Replacing an exponential by a rational function for a Yukawa well in three dimensions

(a) A particle in three dimensions has H = −∇² + V with V = −1/r − 8e^(−r)/r (ħ²/2m = 1). E₀ is its lowest energy with angular momentum ℓ = 1. Enclose E₀ using only rational arithmetic for the lower bound.
(b) As in (a), with V = −1/r − 12e^(−r)/r.
(c) As in (a), with V = −1/r − 20e^(−r)/r.

Bounds are rounded outwards (lower ones down, upper ones up). Gaps and percentages come from the rounded numbers as printed.

(a) Writing ψ = rYf(r), with Y a spherical harmonic, makes f a radial function in 5 dimensions, with ∇²f = f″ + 4f′/r and weight r⁴.

For real W(r), integrating ‖f′ + Wf‖² by parts gives H = A†A + U, with A = d/dr + W and U = V + div W − W², where div W = W′ + 4W/r (it is enough to treat f that vanish near r = 0). As A†A ≥ 0, E₀ ≥ inf U, and a number lies under U if the difference can be written with no negative term. Cutting the series of e^r makes the well deeper, so V may be replaced by a rational function under it.

With V ≥ −1/r − 8/(r + r²) and W = (2r + 5)/(2(r + 1)),
  div W − W² = −(4r³ + 4r² − 25r − 40)/(4r(r + 1)²)
  r(r + 1)²(U + 3/2) = r³/2 + r² − 9r/4 + 1 = (r − 3/4)²(r/2 + 7/4) + 3r/32 + 1/64 ≥ 0
so E₀ ≥ −3/2 = −1.5.

With V ≥ −1/r − 8/(r + r² + r³/2) and W = 2(2r + 7)/(5(r + 1)),
  div W − W² = −2(8r³ + 16r² − 57r − 140)/(25r(r + 1)²)
  r(r + 1)²(r² + 2r + 2)(U + 19/25) = 3r⁵/25 − 13r⁴/25 + 51r³/25 − 17r²/25 − 124r/25 + 22/5 = r(r − 1)²[(3/25)(r − 7/6)² + 359/300] + (58/25)(r − 79/58)² + 139/1450 ≥ 0
so E₀ ≥ −19/25 = −0.76.

Upper bound. With the true V, f = e^(−ar) has ⟨H⟩ = a² − a/2 − 4a(2a/(2a + 1))⁴, least near a = 1.53. For a = 3/2, E₀ ≤ 9/4 − 3/4 − 6(3/4)⁴ = −51/128 < −0.398.

So −0.760 ≤ E₀ ≤ −0.398, a gap of 16% of the kinetic energy (2.26). Numerically (uncertified) E₀ ≈ −0.4433. On the same scale the lower bounds −1.500 and −0.760 miss it by 47% and 14%, and the upper by 2.0%.

(b) With V ≥ −1/r − 12/(r + r²) and W = (4r + 7)/(2(r + 1)),
  div W − W² = −(16r³ + 24r² − 33r − 56)/(4r(r + 1)²)
  r(r + 1)²(U + 4) = r² − 7r/4 + 1 = (r − 1)² + r/4 ≥ 0
so E₀ ≥ −4.

With V ≥ −1/r − 12/(r + r² + r³/2) and W = (5r + 11)/(3(r + 1)),
  div W − W² = −(25r³ + 50r² − 53r − 132)/(9r(r + 1)²)
  r(r + 1)²(r² + 2r + 2)(U + 17/6) = r⁵/18 − 7r⁴/9 + 91r³/18 + 4r²/3 − 65r/9 + 10/3 = (r − 2/3)²[(1/18)r(r − 19/3)² + 151r/81 + 1726/243] + 313r/729 + 386/2187 ≥ 0
so E₀ ≥ −17/6 > −2.834.

Upper bound. With the true V, f = e^(−ar) has ⟨H⟩ = a² − a/2 − 6a(2a/(2a + 1))⁴, least near a = 2.73. For a = 8/3, E₀ ≤ 64/9 − 4/3 − 16(16/19)⁴ < −2.268.

So −2.834 ≤ E₀ ≤ −2.268, a gap of 7.7% of the kinetic energy (7.37). Numerically (uncertified) E₀ ≈ −2.3040. On the same scale the lower bounds −4.000 and −2.834 miss it by 23% and 7.2%, and the upper by 0.49%.

(c) With V ≥ −1/r − 20/(r + r²) and W = (7r + 11)/(2(r + 1)),
  div W − W² = −(49r³ + 98r² − 15r − 88)/(4r(r + 1)²)
  r(r + 1)²(U + 43/3) = 25r³/12 + 19r²/6 − 47r/12 + 1 = (r − 1/3)²(25r/12 + 37/18) + (5/2)(r − 5/9)² ≥ 0
so E₀ ≥ −43/3 > −14.34.

With V ≥ −1/r − 20/(r + r² + r³/2) and W = (7r + 11)/(2(r + 1)),
  div W − W² = −(49r³ + 98r² − 15r − 88)/(4r(r + 1)²)
  r(r + 1)²(r² + 2r + 2)(U + 99/8) = r⁵/8 − r⁴/2 + 103r³/8 + 31r²/4 − 39r/4 + 2 = (1/8)r³(r − 2)² + (r − 1/3)²(99r/8 + 15) + (r − 9/16)² + 13/768 ≥ 0
so E₀ ≥ −99/8 > −12.38.

Upper bound. With the true V, f = e^(−ar) has ⟨H⟩ = a² − a/2 − 10a(2a/(2a + 1))⁴, least near a = 4.89. For a = 5, E₀ ≤ 25 − 5/2 − 50(10/11)⁴ < −11.65.

So −12.38 ≤ E₀ ≤ −11.65, a gap of 3.1% of the kinetic energy (23.9). Numerically (uncertified) E₀ ≈ −11.679. On the same scale the lower bounds −14.34 and −12.38 miss it by 11% and 2.9%, and the upper by 0.12%.